Free energy of the spin-½ XYZ model on the kagome lattice at T = 8

The infinite kagome lattice has sites A, B and C in each cell (x,y). The bonds are A–B, A–B(−1,0), A–C, A–C(0,−1), B–C, B–C(1,−1) and their translates, where a bare letter means cell 0. Each site has Pauli matrices X, Y, Z, and H is the sum of −XᵢXⱼ − 2 YᵢYⱼ − 4 ZᵢZⱼ over bonds. Bound f = −T ln tr e^(−H/T) per site.

Bounds are rounded outwards (lower ones down, upper ones up). Gaps and their scale Δ come from the printed numbers, and Δ is rounded up.

Cover the lattice with copies of a tile of N sites. The product of their Gibbs states gives Nf ≤ −T ln tr e^(−H_tile/T) + ⟨cut bonds⟩ (Gibbs–Bogoliubov). For a lower bound, put bonds related by H's symmetries in one class, and divide each coupling in the tile by the share of its class that the tiles keep. H is then the mean of that tiling's symmetric images, and as f is concave in H, Nf is at least the scaled tile's free energy.

The tile 1 = A, 2 = B, 3 = C has these levels.
even number of ↓: on ↑↑↑, ↑↓↓, ↓↑↓, ↓↓↑, [−12, 1, 1, 1; 1, 4, −3, −3; 1, −3, 4, −3; 1, −3, −3, 4] gives −7 − 2√7, −7 + 2√7, 7 (×2)
odd number of ↓: on ↑↑↓, ↑↓↑, ↓↑↑, ↓↓↓, [4, −3, −3, 1; −3, 4, −3, 1; −3, −3, 4, 1; 1, 1, 1, −12] gives −7 − 2√7, −7 + 2√7, 7 (×2)
The trace is 2e^(1.536438) + 2e^(0.21356) + 4e^(−7/8) ≈ 13.4396, and the cut bonds average zero, so f ≤ −6.9285. Scaling 1–2, 1–3, 2–3 by 2 makes the trace 2e^(3.072876) + 2e^(0.42712) + 4e^(−7/4) ≈ 46.9687, so f ≥ −10.2653.

These are the bounds from the most compact tiles found, with times that leave out that search.
N | bonds kept | f ≥ | f ≤ | time
3 | 3 of 6 | −10.2653 | −6.9285 | <0.01 s
6 | 7 of 12 | −9.6477 | −7.1026 | 0.01 s
9 | 12 of 18 | −9.3331 | −7.3498 | 0.09 s

Now order the sites by y, then x, then letter. Give each a shield, a few earlier sites, and let h be its bonds to earlier sites. By strong subadditivity, f is at least the mean over sites of ⟨h⟩ − T[S(site and shield) − S(shield)]. Each term alone is at least −T ln λmax(R), where R is e^(−h/T) traced over the site.
A has the earlier neighbours B(−1,0), C(0,−1), and R has eigenvalues 2.000, 2.258, 3.090, 3.299. Its shield then grows by C(1,−1), C(−1,0), C(2,−1).
B has the earlier neighbours A, C(1,−1), and R has eigenvalues 2.000, 2.258, 3.090, 3.299. Its shield then grows by C(2,−1), C(−1,0), C(3,−1).
C has the earlier neighbours B, A, and R has eigenvalues 2.000, 2.258, 3.090, 3.299. Its shield then grows by C(−1,0), C(2,−1), C(−2,0).
So −(8/3) ln(3.299 × 3.299 × 3.299) gives f ≥ −9.55. The Markov entropy decomposition instead minimizes that mean over density matrices that agree wherever their images under H's symmetries overlap, with shields grown to k sites. Its gap to the best tiling's f ≤ −7.3498 is given relative to Δ = 2.94, the most that the best lower bound lets f lie below −T ln 2.
k | unknown averages | f ≥ | gap/Δ | time
2 | 6 | −8.8602 | 51% | 0.09 s
3 | 57 | −8.5672 | 41% | 0.1 s
4 | 255 | −8.5182 | 40% | 0.5 s
5 | 1257 | −8.4765 | 38% | 10 s

These are some uncertified averages in the density matrices that attain those bounds, with a dash where none of them holds the sites.
average | k = 2 | k = 3 | k = 5
⟨XX⟩ on A, B | −0.019 | −0.017 | −0.017
⟨YY⟩ on A, B | 0.130 | 0.121 | 0.121
⟨ZZ⟩ on A, B | 0.723 | 0.730 | 0.727
⟨ZZ⟩ on A, C(1,−1) | 0.939 | 0.674 | 0.645
⟨ZZ⟩ on B(−1,0), C(1,−1) | – | 0.712 | 0.611
⟨ZZ⟩ on C(0,−1), C(1,−1) | – | 0.659 | 0.620
⟨ZZ⟩ on A, C(2,−1) | – | 0.918 | 0.603

With translations as the only lattice symmetry, k = 4 gives −8.5554. For comparison, the high-temperature series −T ln 2 − 21T⁻¹ − (98/3)T⁻² + (1505/6)T⁻³ is no bound. It is set beside the bounds on f here.
T | k = 4 ≥ | tiles ≤ | series
32 | −22.864 | −22.635 | −22.861
16 | −12.491 | −12.013 | −12.469
8 | −8.519 | −7.349 | −8.191
4 | −8.065 | −5.844 | −6.145
2 | −8.066 | −5.553 | 11.301